The Hartree–Fock weight in quartet AlP⁺, from energy moments

AlP⁺ has a bond of 2.50 Å, with z pointing from Al to P. Ĥ is the Coulomb Hamiltonian of 7 electrons (20 more are frozen) in 8 orbitals: 7σ² 8σ² 9σ¹ 3π² of Hartree–Fock (ROHF) in cc-pVTZ, and the 3 virtual combinations closest to the STO-3G space. Its rounded integrals define a finite-basis problem, not the continuum one. Energies are in mEh, with totals counted from E(ROHF) = −582.387 Eh. The spin-averaged Fock levels are 7σ −949 (91% on P), 8σ −633 (82% on Al), 9σ −391 (69% on P), 3π −382 (97% on P), 4π 16 (97% on Al) and 10σ 138 (77% on Al). Percentages are uncertified weights of orbitals on atoms and, below, of vectors in excitations i → a of the ROHF determinant (only the largest are listed).

ψ is the lowest of 352 ⁴A₂ states (in C₂v), with energy E₀. Bound w = |⟨Φ|ψ⟩|², for the ROHF determinant Φ, from its Lanczos coefficients a_k (diagonal) and b_k, which encode its energy moments, and a sharp floor under the second level. Bounds are rounded outwards. Widths are taken from the printed bounds; other table entries, intermediate steps and diagnostics use unrounded values.

As exceptions, (V/D)², the share of the variance and the share of the slack come from the printed numbers.

The second ⁴A₂ level (83% 8σ → 9σ), rounded down, is β = 106. A verified Cholesky factorization of Ĥ − β plus a rank-one term proves that only ψ lies below it (this step needs the whole matrix, and is not timed below). So w is Φ's whole weight below 106. These are the heaviest excitations in ψ, each with the norm V and mean energy D of its part of ĤΦ, and the first-order weight (V/D)² (all uncertified):
excitation | coupling V | energy D | (V/D)² | weight in ψ
8σ² → 4π² | 100 | 809 | 0.015 | 0.015
8σ → 10σ | 64 | 569 | 0.013 | 0.013
8σ 3π → 9σ 4π | 25 | 413 | 0.0037 | 0.0037
8σ 9σ → 4π² | 36 | 792 | 0.0021 | 0.0034
8σ² → 10σ² | 55 | 1006 | 0.0030 | 0.0031

Their V² make up 69% of the variance, b₁² = 166.30². With a₁ = 0, Cantelli's inequality gives w ≥ 106²/(106² + 166.30²) ≈ 0.288. Next, a₂ = 834.69, so the Ritz values are 417.345 ∓ √(417.345² + 166.30²) = −31.91 and 866.60. As E₀ is below the first, averaging (Ĥ − 866.60)² in Φ gives w ≤ (166.30² + 866.60²)/898.51² ≈ 0.965 (Gauss). For the other side, the pivots of the Lanczos matrix minus β start from d₁ = −106, with d₂ = 834.69 − 106 + 166.30²/106 = 989.6. Closing the chain with a* = β + b₂²/d₂ = 106 + 326.67²/989.6 = 213.8 makes β an eigenvalue, with the levels −55.9, 106 and 998.4 (Gauss–Radau) and the lowest eigenvector (1, −0.3360, 0.4070). No spectrum with these moments has less weight below β (Chebyshev–Markov–Stieltjes), so w ≥ 1/(1 + 0.3360² + 0.4070²) ≈ 0.782.

Repeating this for 10 steps (0.5 ms to find a_k and b_k), the lowest levels also enclose E₀ (Lehmann, Ritz). The last column uses the uncertified w = 0.94858:
k | a_k | b_k | d_k | a* | E₀ ≥ | E₀ ≤ | w ≥ | w ≤ | width/(1 − w)
1 | 0 | 166 | −106 | −155 | −261.0 | 0 | 0.288 | 1 | 14
2 | 835 | 327 | 990 | 214 | −55.9 | −31.9 | 0.782 | 0.965 | 3.6
3 | 1506 | 696 | 1292 | 481 | −39.5 | −34.5 | 0.908 | 0.957 | 0.95
4 | 1899 | 996 | 1418 | 805 | −36.8 | −35.1 | 0.936 | 0.955 | 0.37
5 | 2283 | 1218 | 1478 | 1109 | −36.01 | −35.34 | 0.9445 | 0.9531 | 0.17
6 | 2033 | 1002 | 924 | 1192 | −35.82 | −35.49 | 0.9469 | 0.9519 | 0.097
7 | 1954 | 922 | 762 | 1223 | −35.76 | −35.60 | 0.9478 | 0.9506 | 0.054
8 | 2189 | 1205 | 967 | 1609 | −35.737 | −35.656 | 0.9481 | 0.9498 | 0.033
9 | 2854 | 1340 | 1245 | 1548 | −35.726 | −35.684 | 0.94838 | 0.94929 | 0.018
10 | 2657 | 1208 | 1109 | 1421 | −35.720 | −35.699 | 0.94849 | 0.94899 | 0.0097

At k = 3, 83% of the slack is in the lower bound, whose spectrum puts 0.056 at 106. The true second level has 0.0054, and the heaviest excited levels have 0.0054 at 107 (83% 8σ → 9σ), 0.0078 at 578 (49% 8σ → 10σ) and 0.0056 at 738 (36% 8σ 3π → 4π 10σ), uncertified. Lowering β to 35 or −7 would leave w ≥ 0.805 or 0.450. Knowing E₀ = −35.72 would give Eckart's w ≥ 106/141.72 ≈ 0.747, and Gordon's w ≤ 1/(1 + (35.72/166.30)²) ≈ 0.956, and then [0.930, 0.953] at k = 2, [0.9449, 0.9509] at k = 3 and [0.9475, 0.9500] at k = 4.

Varying Al–P, with new orbitals each time:
Al–P | b₁ | a₂ | b₂ | β | w ≥ (Cantelli) | w at k = 2 | w later | heaviest excitation
2.20 Å | 172 | 1014 | 435 | 110 | 0.289 | [0.755, 0.974] | [0.9487, 0.9520] at k = 8 | 1.0% 8σ → 10σ
2.50 Å | 166 | 835 | 327 | 106 | 0.288 | [0.782, 0.965] | [0.9469, 0.9519] at k = 6 | 1.5% 8σ² → 4π²
2.90 Å | 155 | 771 | 213 | 144 | 0.462 | [0.899, 0.964] | [0.9548, 0.9581] at k = 5 | 2.2% 8σ² → 4π²
3.40 Å | 151 | 742 | 120 | 190 | 0.613 | [0.947, 0.964] | [0.9588, 0.9619] at k = 3 | 2.4% 8σ² → 4π²
4.00 Å | 149 | 731 | 59 | 221 | 0.686 | [0.9595, 0.9629] | [0.9595, 0.9629] at k = 2 | 2.5% 8σ² → 4π²